Weighted clusters for the spin-1 bilinear-biquadratic model on a bond-depleted triangular lattice, J = (1, 0.8, 0.8), b = 0.2

Spins 1 sit on an infinite triangular lattice with 1/9 of its bonds removed. Its 2D cell has three sites (A, B1, B2), and B2(−1,0) is B2 shifted by (−1,0) cells. Each cell's eight bonds form three symmetry classes:
class 1, J₁ = 1: A–B1, A–B2(−1,0) (making three-site paths)
class 2, J₂ = 0.8: A–B1(−1,0), A–B1(−1,1), A–B2, A–B2(0,−1) (making one-dimensional strands)
class 3, J₃ = 0.8: B1–B2, B1–B2(0,−1) (making chains)
H = Σ J [Sᵢ·Sⱼ + b (Sᵢ·Sⱼ)²] counts each bond once, with b = 0.2 and ħ = 1. Bound the ground-state energy per site, e.

Bounds are rounded outwards (lower ones down, upper ones up). Unless stated otherwise, gaps and percentages come from the printed numbers.

Let c₁, c₂, c₃ be the means of ⟨S·S⟩ over each class and q₁, q₂, q₃ those of ⟨(S·S)²⟩ over each class. Then e = (2/3)c₁ + (16/15)c₂ + (8/15)c₃ + (2/15)q₁ + (16/75)q₂ + (8/75)q₃. One bond has S·S = −2, −1, 1 at total spin 0, 1, 2, with levels −1.2, −0.8, 1.2 in class 1; −0.96, −0.64, 0.96 in classes 2 and 3. Term by term, e ≥ −(2/3) × 1.2 − 2 × 0.96 = −2.7200.

Any state bounds e from above. These repeat a unit along the given cell vectors, perhaps with commuting or disjoint gates on top, so that interval arithmetic can evaluate them on the infinite lattice.
optimized unit | repeated by | e ≤
six unentangled spins | (2,−1) (0,1) | −0.5219
one 10-site and one 8-site cluster | (2,0) (2,−3) | −0.6870
one 10-site and one 8-site cluster joined by four 3-site gates | (2,0) (2,−3) | −0.7531

For Anderson's cluster bound, spread one cell's total couplings, 2 for c₁, 3.2 for c₂, 1.6 for c₃, 0.4 for q₁, 0.64 for q₂ and 0.32 for q₃, over the matching terms in a cluster, to make an operator W. Averaged over its symmetry copies, ⟨W⟩ = 3e in the ground state, so e ≥ λ/3 for its lowest eigenvalue λ. The weights can be tuned, and other terms added with weights that cancel over equivalent places, since neither changes that average. These are six of 46 clusters tried with tuned weights, each the best trade-off of bound and simplicity in its size range, except V, picked as a weaker contrast:
I, a class-3 bond with two of its six neighbours: B1, B2, A, A(1,0)
II, A with four of its six neighbours: A, B1, B2(−1,0), B1(−1,0), B1(−1,1)
III, A with its six neighbours: A, B1, B2(−1,0), B2, B1(−1,0), B2(0,−1), B1(−1,1)
IV, a triangle with five of its eight neighbours: A, B1, B2, A(1,0), B2(0,−1), B1(−1,1), B2(−1,0), B1(−1,0)
V, a class-2 square with four of its ten neighbours: A, B2, A(0,1), B1(−1,1), B1, B1(0,1), B2(−1,0), B2(−1,1)
VI, B1 with its five neighbours and four further sites: B1, A, B2, B2(0,−1), A(1,0), A(1,−1), B1(0,1), B1(0,−1), A(0,1), A(0,−1)

The table has certified lower bounds on e, with the number of free weights in brackets. The gap is from a row's best bound to the best trial state's energy, relative to 1.3575, that state's depth below the infinite-temperature energy 136/225.
cluster | sites | bonds by class | equal weights | tuned weights | added pair terms | added four-site terms | gap | seconds
I | 4 | 2+2+1 | −1.3053 | none free | none free | none free | 41% | <0.1
II | 5 | 2+2+2 | −1.3321 | −1.1060 (2) | none free | none free | 26% | 0.1
III | 7 | 2+4+4 | −0.9927 | none free | none free | none free | 18% | <0.1
IV | 8 | 3+5+4 | −1.0913 | −0.9620 (18) | −0.9574 (30) | −0.9544 (102) | 15% | 11
V | 8 | 4+4+4 | −1.0743 | none free | none free | none free | 24% | 0.1
VI | 10 | 5+8+4 | −1.0222 | −0.9614 (12) | −0.9564 (24) | not run | 15% | 22
On IV, tuned weights close 38% of the gap from −1.0913, added pair terms 1.4% and added four-site terms 0.89%. The 7 sites of III beat the 8 of V by 0.0816.

Number the sites of VI from 1 to 10. Each row's terms share its weight evenly.
for | terms | equal weight | mean in a ground state of that W | tuned weight
c₁ | 1–2 | 0.4 | −0.577 | 0.71
c₁ | 3–5, 4–6 | 0.8 | −0.531 | 1.029
c₁ | 7–9, 8–10 | 0.8 | −1.286 | 0.261
c₂ | 1–5, 1–6 | 0.8 | −1.015 | 1.099
c₂ | 2–3, 2–4 | 0.8 | −1.058 | 1.039
c₂ | 3–9, 4–10 | 0.8 | −0.992 | 0.661
c₂ | 5–7, 6–8 | 0.8 | −1.302 | 0.401
c₃ | 1–3, 1–4 | 0.8 | −0.293 | 1.107
c₃ | 3–7, 4–8 | 0.8 | 0.080 | 0.493
q₁ | 1–2 | 0.08 | 1.338 | 0.156
q₁ | 3–5, 4–6 | 0.16 | 1.402 | 0.24
q₁ | 7–9, 8–10 | 0.16 | 2.039 | 0.004
q₂ | 1–5, 1–6 | 0.16 | 1.961 | 0.212
q₂ | 2–3, 2–4 | 0.16 | 1.998 | 0.203
q₂ | 3–9, 4–10 | 0.16 | 1.646 | 0.122
q₂ | 5–7, 6–8 | 0.16 | 2.257 | 0.103
q₃ | 1–3, 1–4 | 0.16 | 1.205 | 0.301
q₃ | 3–7, 4–8 | 0.16 | 1.088 | 0.019
Equal weights let c₁ be −1.286 on 7–9 but −0.531 on the equivalent 3–5. Tuning gives these two terms the weights 0.13 and 0.51, and both means become −0.838 in a mixture of the tuned W's lowest states. For total Sᶻ = 0, 1, 2, 3, 4, W's lowest levels are −2.8841, −2.8841, −2.8841, −2.8025, −2.5870, and no other sector goes below the least of them. With these rounded weights, interval Cholesky factorization proves W ≥ −2.8842, so e ≥ −0.9614.

That optimum still tells apart operators that the lattice makes equivalent. Added terms equalize the sets (a), (b) and (c) in turn, each the best of up to four tried, using four of the twelve further free weights.
set | added terms | mean just before its turn | weight
(a) | S·S on 1–9, 1–10 | −0.335 | 0.216
(a) | S·S on 2–7, 2–8 | −0.439 | −0.168
(a) | S·S on 3–6, 4–5 | −0.376 | −0.048
(b) | S·S on 2–5, 2–6 | 0.826 | −0.259
(b) | S·S on 5–9, 6–10 | 0.854 | 0.259
(c) | S·S on 3–10, 4–9 | −0.548 | 0.044
(c) | S·S on 5–8, 6–7 | −0.639 | −0.044
The 18 earlier weights are now 0.784, 1.011, 0.205, 1.163, 1.024, 0.631, 0.382, 1.221, 0.379, 0.208, 0.211, −0.019, 0.249, 0.229, 0.1, 0.062, 0.224, 0.096. With this rounding, W ≥ −2.8728, so e ≥ −0.9576, a gain of 0.0038. With unrounded weights, the three steps bring 49%, 33% and 18% of the gain. The table's −0.9564 comes from a separate certificate, with all 24 free weights tuned to seven decimals.

The best lower bound is the table's entry for IV with added four-site terms, whose certificate isn't printed. So −0.9544 ≤ e ≤ −0.7531, which is 0.2312 to 0.4325 below the unentangled state's −0.5219. Diagonalizing 12 sites with periods (2,−1) (0,2) gives an uncertified −0.8756.
uncertified mean | optimum of cluster IV | best trial state | difference × coefficient in e
c₁ | −0.6453 | −0.6889 | −0.0291
c₂ | −0.8549 | −0.7863 | 0.0732
c₃ | −0.5233 | −0.2961 | 0.1212
q₁ | 1.3853 | 1.5291 | 0.0192
q₂ | 1.7165 | 1.7471 | 0.0065
q₃ | 1.0873 | 1.1822 | 0.0101
The last column adds up to 0.2011, which differs from cluster IV's gap of 0.2013 owing to rounding.

Retuning cluster IV, without added terms, at other values of b gives these bounds, beside some of its uncertified means:
b | e ≥ | q₁ | q₂ | q₃
−0.4 | −3.3567 | 1.59 | 2.32 | 2.56
−0.2 | −2.4073 | 1.35 | 2.21 | 2.37
0 | −1.6465 | 1.40 | 1.90 | 1.07
0.4 | −0.3191 | 1.31 | 1.56 | 1.08
0.6 | 0.2869 | 1.25 | 1.44 | 1.08
1 | 1.4056 | 1.13 | 1.19 | 1.13
Used as a trial state at another b, the original ground state has energy e + ((2/3)q₁ + (16/15)q₂ + (8/15)q₃)(b − 0.2), which can't be below that row's bound. Since e ≤ −0.7531, b = 1 gives (2/3)q₁ + (16/15)q₂ + (8/15)q₃ ≥ (1.4056 + 0.7531)/0.8 ≥ 2.698 and b = −0.2 gives (2/3)q₁ + (16/15)q₂ + (8/15)q₃ ≤ (−2.4073 + 0.7531)/(−0.4) ≤ 4.136.